Weighted clusters for the spin-1/2 J–Q model on the ruby lattice with the diameters of its hexagons, J = (1, 1, 1), Q = 0.5

Spins 1/2 sit on the infinite ruby lattice with the diameters of its hexagons. Its 2D cell has six sites (A1 to A6), and A3(0,1) is A3 shifted by (0,1) cells. Each cell's 15 bonds form three symmetry classes:
class 1, J₁ = 1: A1–A4, A1–A5, A2–A3, A2–A6, A3–A6, A4–A5 (making triangles)
class 2, J₂ = 1: A1–A2, A1–A3(0,1), A2–A4(−1,0), A3–A5(−1,0), A4–A6(0,1), A5–A6 (making hexagons)
class 3, J₃ = 1: A1–A6(−1,1), A2–A5(−1,1), A3–A4(−1,−1) (diameters, making dimers)
H = Σ J Sᵢ·Sⱼ − Q Σ R counts each bond once, with Q = 0.5 and ħ = 1. Each cell has a term R on the rings A1–A2–A4(−1,0)–A3(0,1), A1–A2–A4(−1,0)–A6(−1,1), A1–A2–A5(−1,1)–A3(0,1), A1–A3(0,1)–A5(−1,1)–A6(−1,1), A2–A4(−1,0)–A6(−1,1)–A5(−1,1) and A3–A4(−1,−1)–A6(−1,0)–A5(−1,0). On a ring 1–2–3–4, R = Π₁₂Π₃₄ + Π₁₄Π₂₃, with the singlet projector Πᵢⱼ = 1/4 − Sᵢ·Sⱼ. Bound the ground-state energy per site, e.

Bounds are rounded outwards (lower ones down, upper ones up). Unless stated otherwise, gaps and percentages come from the printed numbers.

Let c₁, c₂, c₃ be the means of ⟨S·S⟩ over each class and r that of ⟨R⟩ over the rings. Then e = c₁ + c₂ + 0.5 c₃ − 0.5 r. One bond has S·S = −3/4, 1/4 at total spin 0, 1, with levels −0.75, 0.25. R lies between 0 and 3/2. Term by term, e ≥ −(7/2) × 0.75 = −2.6250.

Any state bounds e from above. These repeat a unit along the given cell vectors, perhaps with commuting or disjoint gates on top, so that interval arithmetic can evaluate them on the infinite lattice.
optimized unit | repeated by | e ≤
18 unentangled spins | (1,1) (1,−2) | −0.75 + 10⁻⁶
two 12-site clusters | (2,−2) (1,1) | −1.1490
one 12-site cluster joined by four 3-site gates | (1,0) (1,−2) | −1.1490

For Anderson's cluster bound, spread one cell's total couplings, 6 for c₁, 6 for c₂, 3 for c₃ and −3 for r, over the matching terms in a cluster, to make an operator W. Averaged over its symmetry copies, ⟨W⟩ = 6e in the ground state, so e ≥ λ/6 for its lowest eigenvalue λ. The weights can be tuned, and other terms added with weights that cancel over equivalent places, since neither changes that average. These are five of 38 clusters tried with tuned weights, each the best trade-off of bound and simplicity in its size range, except III, picked as a weaker contrast:
I, A1 with its five neighbours and two further sites: A1, A6(−1,1), A4, A5, A2, A3(0,1), A4(−1,0), A5(−1,1)
II, a square with two of its ten neighbours and four further sites: A1, A2, A5(−1,1), A6(−1,1), A3(0,1), A4(−1,0), A1(−1,0), A2(0,1), A5(−1,0), A6(0,1)
III, a square with six of its ten neighbours: A1, A2, A6, A5, A3, A4, A3(1,0), A3(0,1), A4(−1,0), A4(0,−1)
IV, a square with nine of its ten neighbours: A1, A2, A6, A5, A3, A3(1,0), A3(0,1), A4(−1,0), A4(0,−1), A1(1,−1), A5(−1,1), A2(1,−1), A6(−1,1)
V, a square with its ten neighbours and two further sites: A1, A2, A6, A5, A3, A4, A3(1,1), A4(−1,−1), A3(1,0), A3(0,1), A4(−1,0), A4(0,−1), A1(1,−1), A2(1,−1), A5(−1,1), A6(−1,1)

The table has certified lower bounds on e, with the number of free weights in brackets. The gap is from a row's best bound to the best trial state's energy, relative to 1.0865, that state's depth below the infinite-temperature energy −0.0625.
cluster | sites | bonds by class | equal weights | tuned weights | added pair terms | added four-site terms | gap | seconds
I | 8 | 3+6+3 | −1.3914 | −1.2331 (6) | −1.2331 (9) | −1.2331 (26) | 7.7% | 0.3
II | 10 | 6+6+3 | −1.3914 | −1.2331 (4) | −1.2331 (5) | −1.2331 (14) | 7.7% | 0.5
III | 10 | 6+6+2 | −1.5769 | −1.5617 (2) | −1.5494 (4) | −1.5488 (10) | 37% | 0.3
IV | 13 | 4+12+6 | −1.2623 | −1.2181 (14) | −1.2088 (32) | not run | 5.5% | 6
V | 16 | 6+12+8 | −1.2773 | −1.2144 (9) | −1.2040 (22) | not run | 5.1% | 28
On V, tuned weights close 49% of the gap from −1.2773 and added pair terms 8.1%. The 8 sites of I beat the 10 of III by 0.3157.

Number the sites of IV from 1 to 13. Each row's terms share its weight evenly.
for | terms | equal weight | mean in a ground state of that W | tuned weight
c₁ | 1–4 | 1.5 | −0.271 | 0.5
c₁ | 2–3 | 1.5 | −0.191 | 2.5
c₁ | 2–5, 3–5 | 3 | −0.189 | 3
c₂ | 1–2, 3–4 | 1 | −0.378 | 5.1
c₂ | 1–7, 4–6 | 1 | −0.399 | 0.2
c₂ | 2–8, 3–9 | 1 | −0.381 | 4.1
c₂ | 6–10, 7–11 | 1 | −0.455 | −0.8
c₂ | 8–13, 9–12 | 1 | −0.452 | −1.3
c₂ | 10–12, 11–13 | 1 | −0.452 | −1.3
c₃ | 1–13, 4–12 | 1 | −0.305 | 0
c₃ | 2–11, 3–10 | 1 | −0.290 | 3.3
c₃ | 6–9, 7–8 | 1 | −0.349 | −0.3
r | 1–2–8–7, 6–9–3–4 | −0.5 | 0.902 | −0.1
r | 1–2–11–7, 10–6–4–3 | −0.5 | 0.909 | −0.3
r | 1–2–8–13, 12–9–3–4 | −0.5 | 0.907 | −0.5
r | 1–7–11–13, 10–12–4–6 | −0.5 | 0.974 | −0.5
r | 2–8–13–11, 10–12–9–3 | −0.5 | 0.940 | −0.9
r | 7–8–13–11, 10–12–9–6 | −0.5 | 1.081 | −0.7
Equal weights let r be 0.902 on 1–2–8–7 but 1.081 on the equivalent 7–8–13–11. Tuning gives these two terms the weights −0.050 and −0.35, and both means become 0.985 in a mixture of the tuned W's lowest states. For total Sᶻ = 1/2, 3/2, 5/2, 7/2, 9/2, W's lowest levels are −7.3090, −7.0635, −7.0635, −6.8349, −6.5808, and no other sector goes below the least of them. With these rounded weights, interval Cholesky factorization proves W ≥ −7.3091, so e ≥ −1.2182. The table's −1.2181 comes from a separate certificate, with the weights tuned to seven decimals.

That optimum still tells apart operators that the lattice makes equivalent. Added terms equalize the sets (a) and (b) in turn, each the best of up to four tried, using four of the 18 further free weights.
set | added terms | mean just before its turn | weight
(a) | S·S on 1–10, 4–11 | −0.092 | −0.57
(a) | S·S on 2–12, 3–13 | −0.070 | 0.89
(a) | S·S on 5–6, 5–7 | −0.128 | −0.32
(b) | S·S on 1–9, 4–8 | −0.118 | −0.56
(b) | S·S on 2–6, 3–7 | −0.087 | 0.76
(b) | S·S on 5–12, 5–13 | −0.112 | −0.2
The 18 earlier weights are now 0.09, 2.48, 3.43, 4.86, −0.27, 4.07, −0.11, −1.64, −0.91, −0.43, 3.78, −0.35, −0.44, −0.19, −0.89, 0.05, −1.19, −0.34. With this rounding, W ≥ −7.2796, so e ≥ −1.2133, a gain of 0.0049. With unrounded weights, the two steps bring 59% and 41% of the gain. The table's −1.2088 comes from a separate certificate, with all 32 free weights tuned to seven decimals.

The best lower bound is the table's entry for V with added pair terms, whose certificate isn't printed. So −1.2040 ≤ e ≤ −1.1490, which is 0.3990 to 0.4540 below the unentangled state's −0.75. Diagonalizing 18 sites with periods (1,1) (1,−2) gives an uncertified −1.2012.
uncertified mean | optimum of cluster V | best trial state | difference × coefficient in e
c₁ | −0.1106 | −0.0161 | 0.0945
c₂ | −0.4327 | −0.4482 | −0.0155
c₃ | −0.3282 | −0.3292 | −0.0005
r | 0.9930 | 1.0403 | −0.0237
The last column adds up to 0.0548, which differs from cluster V's gap of 0.0550 owing to rounding.

Retuning cluster IV, without added terms, at other values of Q gives these bounds, beside its uncertified means:
Q | e ≥ | c₁ | c₂ | c₃ | r
−0.1 | −0.6666 | −0.20 | −0.35 | −0.39 | 0.81
0.1 | −0.8385 | −0.17 | −0.39 | −0.37 | 0.90
0.3 | −1.0241 | −0.15 | −0.42 | −0.35 | 0.95
0.7 | −1.4172 | −0.12 | −0.44 | −0.32 | 1.01
0.9 | −1.6199 | −0.10 | −0.45 | −0.31 | 1.02
1.3 | −2.0317 | −0.08 | −0.45 | −0.30 | 1.04
Used as a trial state at another Q, the original ground state has energy e + (−r)(Q − 0.5), which can't be below that row's bound. Since e ≤ −1.1490, Q = 1.3 gives r ≤ (−2.0317 + 1.1490)/(−0.8) ≤ 1.104 and Q = −0.1 gives r ≥ (−0.6666 + 1.1490)/0.6 ≥ 0.804.